Bounds from closed walks for the Hubbard model on a chain with four-rings and five sites per cell at n = 1

Spin-½ electrons move on an infinite one-dimensional lattice with sites A, B, C, D and E in each cell. Each cell's bonds, with the far end's cell offset in brackets, are of four types:
  α: A–B, with t = 1
  β: C–E, D–E, with t = 1
  γ: B–E(1), with t = 1
  δ: B–C, B–D, with t = 0.5
Coordination numbers are 1 for A, 4 for B, 2 for C and D, and 3 for E.

  H = −Σ_bonds t T_ij + Σ_sites U d_i,

with T_ij = Σ_σ (c†_iσ c_jσ + h.c.), n_i = n_i↑ + n_i↓ and d_i = n_i↑ n_i↓. Here U = 12. There is n = 1 electron per site, and e is the ground-state energy per site. What do closed walks prove about e and ⟨d⟩?

Bounds are rounded outwards (lower ones down, upper ones up). Gaps come from the printed bounds, as does the percentage after “at least”, which is rounded down.

The Langer–Mattis bound. The lattice is bipartite, so averaging over particle–hole conjugation makes every ⟨n_iσ⟩ = ½. Then b_iσ = (2n_i,−σ − 1)c_iσ has {b, b†} = 1 and ⟨{c, b†}⟩ = 0, so c and b obey Pauli's principle as two orbitals would. Since d = (c†b + b†c)/4 + n_σ/2, H is quadratic in them apart from U/4 per site, and a level ε of the hopping matrix gives the block [[ε, 1.5], [1.5, 0]] for each spin. Filling the negative levels gives
  e ≥ 3 − avg √(ε² + 9),
where avg is the mean over that matrix's spectrum. The Fermi sea in a staggered magnetic field ±Δ has ⟨d_i⟩ = ¼ − m_i², m_i being its staggered shift of ⟨n_i↑⟩. With |U|m² ≥ 2Δm − Δ²/|U|,
  e ≤ 3 + Δ²/12 − avg √(ε² + Δ²).

At wave number k the levels solve ε⁵ − 4.5ε³ + (2 cos k)ε² + 2ε = 0. Let w count the walks of j steps to each site, weighted by the product of their t. Then Σw², averaged over the start, is M_2j = avg ε^2j.
  From A, by j:
    1: 1 on B. Σw² = 1.
    2: 1 on A, E(1); 0.5 on C, D. Σw² = 2.5.
    3: 2.5 on B; 1 on E, C(1), D(1). Σw² = 9.25.
    4: 4.5 on E(1); 2.5 on A; 2.25 on C, D; 1 on B(−1), B(1). Σw² = 38.625.
    5: 9.25 on B; 5.5 on E; 5 on C(1), D(1); 1 on A(−1), A(1), E(2); 0.5 on C(−1), D(−1). Σw² = 169.3125.
    6: 19.25 on E(1); 10.125 on C, D; 9.25 on A; 7 on B(−1), B(1); 1 on E(−1), C(2), D(2). Σw² = 762.15625.
  From B, by j:
    1: 1 on A, E(1); 0.5 on C, D. Σw² = 2.5.
    2: 2.5 on B; 1 on E, C(1), D(1). Σw² = 9.25.
    3: 4.5 on E(1); 2.5 on A; 2.25 on C, D; 1 on B(−1), B(1). Σw² = 38.625.
    4: 9.25 on B; 5.5 on E; 5 on C(1), D(1); 1 on A(−1), A(1), E(2); 0.5 on C(−1), D(−1). Σw² = 169.3125.
    5: 19.25 on E(1); 10.125 on C, D; 9.25 on A; 7 on B(−1), B(1); 1 on E(−1), C(2), D(2). Σw² = 762.15625.
    6: 38.625 on B; 27.25 on E; 22.75 on C(1), D(1); 9 on E(2); 7 on A(−1), A(1); 4.5 on C(−1), D(−1); 1 on B(−2), B(2). Σw² ≈ 3491.1.
  From C (and likewise D), by j:
    1: 1 on E; 0.5 on B. Σw² = 1.25.
    2: 1.25 on C, D; 1 on B(−1); 0.5 on A, E(1). Σw² = 4.625.
    3: 3.5 on E; 2.25 on B; 1 on A(−1); 0.5 on C(−1), D(−1), C(1), D(1). Σw² = 19.3125.
    4: 5 on B(−1); 4.625 on C, D; 3.25 on E(1); 2.25 on A; 1 on E(−1); 0.5 on B(1). Σw² = 84.65625.
    5: 14.25 on E; 10.125 on B; 5 on A(−1); 3.5 on C(−1), D(−1), C(1), D(1); 1 on B(−2); 0.5 on A(1), E(2). Σw² ≈ 381.08.
  From E, by j:
    1: 1 on B(−1), C, D. Σw² = 3.
    2: 3 on E; 1 on A(−1), B; 0.5 on C(−1), D(−1). Σw² = 11.5.
    3: 4.5 on B(−1); 3.5 on C, D; 1 on E(−1), A, E(1). Σw² = 47.75.
    4: 11.5 on E; 5.5 on B; 4.5 on A(−1); 3.25 on C(−1), D(−1); 1 on B(−2), C(1), D(1). Σw² = 206.875.
    5: 19.25 on B(−1); 14.25 on C, D; 7.5 on E(−1), E(1); 5.5 on A; 1 on A(−2), B(1); 0.5 on C(−2), D(−2). Σw² = 921.9375.
Carried on to j = 6, this gives M_2 = (1 + 2.5 + 2 × 1.25 + 3)/5 = 1.8, M_4 = (2.5 + 9.25 + 2 × 4.625 + 11.5)/5 = 6.5, M_6 = (9.25 + 38.625 + 2 × 19.3125 + 47.75)/5 = 26.85, M_8 = (38.625 + 169.3125 + 2 × 84.65625 + 206.875)/5 = 116.825, M_10 = 523.1125 and M_12 ≈ 2387.2. Numbers marked ≈ are rounded from exact fractions, which the later steps use.

In x = ε², the square root has negative even derivatives and positive odd ones. So Gauss's quadrature overestimates its mean, and Radau's, with an extra node at x = 0, underestimates it.
  One Gauss node, at M_2: e ≥ 3 − √(1.8 + 9) ≥ −0.2864.
  One Radau node, at M_4/M_2 = 65/18 with weight M_2²/M_4 = 162/325, and Δ = 5.9: 3 + 3481/1200 − (163/325) × 5.9 − (162/325)√(65/18 + 34.81) gives e ≤ −0.1479.
More nodes are zeros of the orthogonal polynomials P_(j+1) = εP_j − a_j P_(j−1), with a_j = 1.8, 163/90, 1520/1467, 15291/12388, 178159/129124, ≈1.2721. Each sum is of weight × square root, and its bound is certified from unrounded values.
  Gauss, to M_6: 326x² − 1515x + 608 = 0 at 0.44368 and 4.20356; 0.63926 × 3.07306 + 0.36074 × 3.63367 ≈ 3.27529, so e ≥ −0.2753.
  Radau, to M_8, Δ = 5.9: 152x² − 894x + 961 = 0 at 1.41571 and 4.46587; 0.35359 × 5.90000 + 0.35630 × 6.01878 + 0.29011 × 6.26705 ≈ 6.04881, so e ≤ −0.1479.
  Gauss, to M_10: 6796x³ − 49348x² + 86543x − 17488 = 0 at 0.23171, 2.39753 and 4.63209; 0.51962 × 3.03837 + 0.24414 × 3.37602 + 0.23624 × 3.69217 ≈ 3.27526, so e ≥ −0.2753.
  Radau, to M_12, Δ = 5.9: 4372x³ − 37308x² + 88385x − 46412 = 0 at 0.73175, 3.05872 and 4.74292; 0.26788 × 5.90000 + 0.32978 × 5.96169 + 0.20757 × 6.15376 + 0.19477 × 6.28911 ≈ 6.04880, so e ≤ −0.1479.
Walks of 16, 24 or 32 steps give −0.2753 ≤ e ≤ −0.1479, in <0.1 s. By Radau's rule the lower formula is at most −0.2752.

Anderson's bound instead spreads one cell of H − μN over equivalent terms of an operator h on the sites A0 B0 C0 D0 E0 E1, numbered from 1, and takes its lowest level over all particle numbers. Sites are named by position, so B1 is site B of cell 1. The best weights, at μ = 6, round to
  h = −T_12 − 2(T_35 + T_45)/2 − T_26 − (T_23 + T_24)/2 + 12 d_1 + 12 d_2 + 24(d_3 + d_4)/2 + 8.45 d_5 + 3.55 d_6 − 6 n_1 − 6 n_2 − 12(n_3 + n_4)/2 − 4.23 n_5 − 1.77 n_6.
With 0, 1, 2, … electrons the lowest levels are about 0.00, −7.46, −14.28, −20.29, −25.52, −29.41, −31.240, −29.40, −25.52, −20.29, −14.28, −7.46, 0.00. The proved minimum gives e ≥ [−31.2403 + 6 × 5]/5 ≥ −0.2481.
Below, U varies, and the best bounds' gap is relative to |upper bound|.
U | Langer–Mattis | cluster | upper bound | gap
3 | −0.6701 | −0.6906 | −0.5050 | 33%
6 | −0.4646 | −0.4478 | −0.2856 | 57%
12 | −0.2753 | −0.2481 | −0.1479 | 68%
24 | −0.1465 | −0.1279 | −0.0747 | 71%
48 | −0.0746 | −0.0645 | −0.0374 | 72%
The cluster is better at U = 6, 12, 24 and 48. At large U the two formulas tend to −3.6/|U| and −1.8/|U|.

At U = 12, a matrix-product state of bond dimension 100 improves the upper bound to −0.1964, so at least 38% of the gap between the two 32-step bounds lies on the upper side. Thus −0.2481 ≤ e ≤ −0.1964. The lower bound comes from the cluster, as worked above. Since e is concave in U with slope ⟨d⟩, the chord to U = 24 gives ⟨d⟩ ≥ (−0.1279 + 0.1964)/12 ≥ 0.005, and that to U = 6 gives ⟨d⟩ ≤ (−0.1964 + 0.4478)/6 ≤ 0.042. Uncertified, the lower formula's slope is 0.020, and the best trial state has 0.016.